The anatomy of a DQG certificate for quintet TcO⁺, (12e, 10o)

The bond length is set to 1.68 Å. H is the Coulomb Hamiltonian of 12 electrons in the 10 natural orbitals of a ⁵A₁ CASSCF/def2-SVP (core potential on Tc) solution, with 5 inner orbitals (3 a₁, 1 b₁, 1 b₂) kept full. This finite model is defined by its integrals in double precision, and its lower bounds say nothing about the continuum.

Orbitals (C2v labels; main atomic weights; outer means beyond the valence shells):
1 (a₁): O 2sσ
2 (b₁), 3 (b₂): π; O 2p 67%, Tc 4d 33%
4 (a₁): σ; O 2p 60%, Tc 4d 36%
5 (b₁), 6 (b₂): π*; Tc 4d 67%, O 2p 32%
7 (a₁), 8 (a₂): Tc 4dδ
9 (a₁): σ*; Tc 4d 55%, O 2p 38%
10 (a₁): outer O sσ

The determinant Φ with occupations |2222111100⟩ and unpaired spins up lies at −154.5212 hartree. E is H's lowest quintet eigenvalue, in millihartree (mEh) from there, and −E will be called the correlation energy. Which spin and symmetry blocks of the D, Q and G conditions carry the lower bound, and which squares hold its slack?

Energy bounds are rounded outwards (lower ones down, upper ones up). The gaps and percentages that follow come from the printed numbers, except the channels' shares in Φ and Ψ, which are rounded to add up to 100%.

⟨H⟩ is linear in the one- and two-electron density matrices (the moments), so its minimum under conditions that every state obeys is a lower bound, here certified in interval arithmetic. The minimizing moments are called the optimum. With annihilators a, occupations n = a†a and their total N, ⟨B†B⟩ ≥ 0 for any linear combination B of monomials aa (D), a†a† (Q) or a†a (G). The moments are averaged over the quintet (Φ's and Ψ's below, too), and obey the sum rules ⟨S²⟩ = 6 and ⟨X(N − 12)⟩ = 0 for X = 1 or a†a. So the 12 electrons form 18 singlet and 48 triplet pairs, and the 8 holes 7 and 21. The singlet operators are P(p,q) = (a_p↑a_q↓ + a_q↑a_p↓)/√2, P(p,p) = a_p↑a_p↓ and C(p,q) = (a†_p↑a_q↑ + a†_p↓a_q↓)/√2, and the triplets are represented by R(p,q) = a_p↑a_q↑ and M(p,q) = a†_p↑a_q↓. Each condition thus splits into a singlet and a triplet channel, which are matrices with a row for each operator.

Full CI (2,070 ⁵A₁ functions) gives a state Ψ with the leading weights |2222111100⟩ 0.902, |2121211110⟩ 0.022, |2211121110⟩ 0.022, |2220111120⟩ 0.021, |2112221100⟩ 0.010, |2221111110⟩ 0.010 and occupations 1.992, 1.962, 1.962, 1.892, 1.037, 1.037, 1.000, 1.000, 0.110, 0.008. Ψ proves E ≤ −129.6 and is numerically exact, so a lower bound's gap to that is its own slack. DQG gives E ≥ −161.6 in 1.2 s, a gap of 32.0 mEh, or 25% of the correlation energy.

The multipliers found write H − L = Σ w B†B, with L the bound and w ≥ 0 in mEh, up to the sum rules and the spin average. So in Φ the squares add up to −L = 161.6 mEh. These are the largest, with the leading terms of each normalized B (all such details are uncertified).
block | terms of B that annihilate Φ | its other terms | w | ⟨B†B⟩ in Φ | product
G singlet A₁ | 0.45 C(4,9) + 0.42 C(1,10) − 0.32 C(2,5) + … | 0.28 C(7,7) + 0.28 C(8,8) − 0.19 C(1,1) + 0.18 C(9,4) − 0.17 C(5,2) + … | 1891 | 0.062 | 117
Q singlet A₁ | 0.72 P†(1,1) + 0.30 P†(2,2) + 0.30 P†(3,3) + … | 0.09 P†(9,9) + 0.06 P†(10,10) + … | 535 | 0.011 | 5.89
G singlet A₁ | 0.64 C(1,9) − 0.41 C(9,10) − 0.37 C(1,10) + … | 0.07 C(7,7) + 0.07 C(8,8) + 0.04 C(9,4) − 0.04 C(5,2) − 0.04 C(6,3) + … | 791 | 0.0042 | 3.32
That is 78% of the sum.

In Ψ they add up to the gap, and the bound would be exact if every B annihilated Ψ. These are the largest there.
block | terms of B that annihilate Φ | its other terms | w | ⟨B†B⟩ in Ψ | product
G singlet A₁ | 0.45 C(4,9) + 0.42 C(1,10) − 0.32 C(2,5) + … | 0.28 C(7,7) + 0.28 C(8,8) − 0.19 C(1,1) + 0.18 C(9,4) − 0.17 C(5,2) + … | 1891 | 0.0030 | 5.67
G singlet A₁ | 0.68 C(7,9) + 0.32 C(4,7) − 0.28 C(1,7) + … | −0.30 C(5,5) + 0.30 C(6,6) − 0.16 C(2,2) + 0.16 C(3,3) + 0.16 C(7,4) + … | 106 | 0.018 | 1.91
G singlet A₂ | 0.68 C(8,9) + 0.32 C(4,8) + 0.30 C(5,6) + … | 0.16 C(8,4) + 0.11 C(9,8) + … | 106 | 0.018 | 1.91
G singlet A₁ | 0.64 C(1,9) − 0.41 C(9,10) − 0.37 C(1,10) + … | 0.07 C(7,7) + 0.07 C(8,8) + 0.04 C(9,4) − 0.04 C(5,2) − 0.04 C(6,3) + … | 791 | 0.0013 | 1.03
That is 33% of the sum.

Each channel's share of those two sums, over all its squares before rounding, and the bound without it:
channel | rows | in Φ | in Ψ | E ≥ without it | factor on the gap
D singlet | 55 | 2% | 3% | −163.1 | ×1.05
D triplet | 45 | < 1% | < 1% | −161.6 | ×1.00
Q singlet | 55 | 10% | 18% | −222.0 | ×2.89
Q triplet | 45 | 2% | 7% | −167.2 | ×1.18
G singlet | 100 | 81% | 61% | −2122 | ×62.3
G triplet | 100 | 5% | 11% | −170.4 | ×1.28

Without the G singlet, the optimum violates G, for example on orbitals 3 [π], 6 [π*] and 10 [outer O sσ]. Take B₁ = a†₃↑a₁₀↑ and B₂ = a†₆↑a₁₀↑.
rounded mean of | Ψ | optimum
B₁†B₁ = (1−n₃↑)n₁₀↑ = n₁₀↑ − n₃↑n₁₀↑ | 0.001 | 0.289
B₂†B₂ = (1−n₆↑)n₁₀↑ = n₁₀↑ − n₆↑n₁₀↑ | 0.002 | 0.067
B₁†B₂ = −n₁₀↑a†₆↑a₃↑ | 0.000 | 0.278
In the last column the cross term's size exceeds the Cauchy–Schwarz limit √(0.289×0.067) = 0.139. For B = B₁ − B₂, ⟨B†B⟩ = 0.289 + 0.067 − 2×0.278 = −0.200, against 0.003 in Ψ.

Without the Q singlet, the optimum violates Q, for example on orbitals 2 [π] and 5 [π*]. Take B₁ = a†₅↑a†₅↓ and B₂ = a†₂↑a†₂↓.
rounded mean of | Ψ | optimum
B₁†B₁ = (1−n₅↑)(1−n₅↓) = 1 − n₅↑ − n₅↓ + n₅↑n₅↓ | 0.000 | 0.093
B₂†B₂ = (1−n₂↑)(1−n₂↓) = 1 − n₂↑ − n₂↓ + n₂↑n₂↓ | 0.000 | −0.025
B₁†B₂ = a₅↓a₅↑a†₂↑a†₂↓ = a†₂↑a†₂↓a₅↓a₅↑ | 0.000 | −0.148
The last column's −0.025 for B₂ is already impossible, and the cross term makes it worse. For B = B₁ + B₂, ⟨B†B⟩ = 0.093 − 0.025 − 2×0.148 = −0.228, against 0.000 in Ψ.

Without the G triplet, the optimum violates G, for example on orbital 10 [outer O sσ]. For B = a†₁₀↑a₁₀↓, B†B = (1−n₁₀↑)n₁₀↓ = n₁₀↓ − n₁₀↑n₁₀↓ has the mean 0.003 in Ψ, but −0.011 in that optimum.

Without the Q triplet, the optimum violates Q, for example on orbitals 4 [σ] and 9 [σ*]. For B = a†₄↑a†₉↑, B†B = (1−n₄↑)(1−n₉↑) = 1 − n₄↑ − n₉↑ + n₄↑n₉↑ has the mean 0.005 in Ψ, but −0.011 in that optimum.

Without the D singlet, the optimum violates D, for example on orbitals 5, 6 [π*] and 9 [σ*]. Take B₁ = a₉↓a₉↑, B₂ = a₅↓a₅↑ and B₃ = a₆↓a₆↑.
rounded mean of | Ψ | optimum
B₁†B₁ = n₉↑n₉↓ | 0.026 | 0.054
B₂†B₂ = n₅↑n₅↓ | 0.037 | 0.022
B₃†B₃ = n₆↑n₆↓ | 0.037 | 0.022
B₁†B₂ = a†₉↑a†₉↓a₅↓a₅↑ | 0.000 | −0.040
B₁†B₃ = a†₉↑a†₉↓a₆↓a₆↑ | 0.000 | −0.040
B₂†B₃ = a†₅↑a†₅↓a₆↓a₆↑ | 0.000 | −0.003
For B = B₁ + B₂ + B₃, the last column gives ⟨B†B⟩ = 0.054 + 0.022 + 0.022 − 2×0.040 − 2×0.040 − 2×0.003 = −0.068, against 0.100 in Ψ.

Dropping a single symmetry block of G gives these lower bounds, and factors on the gap.
symmetry | rows | singlet | triplet
A₁ | 34 | −2108 (×61.8) | −170.0 (×1.26)
A₂ | 18 | −170.3 (×1.27) | −161.6 (×1.00)
B₁ | 24 | −175.9 (×1.45) | −162.3 (×1.02)
B₂ | 24 | −175.9 (×1.45) | −162.3 (×1.02)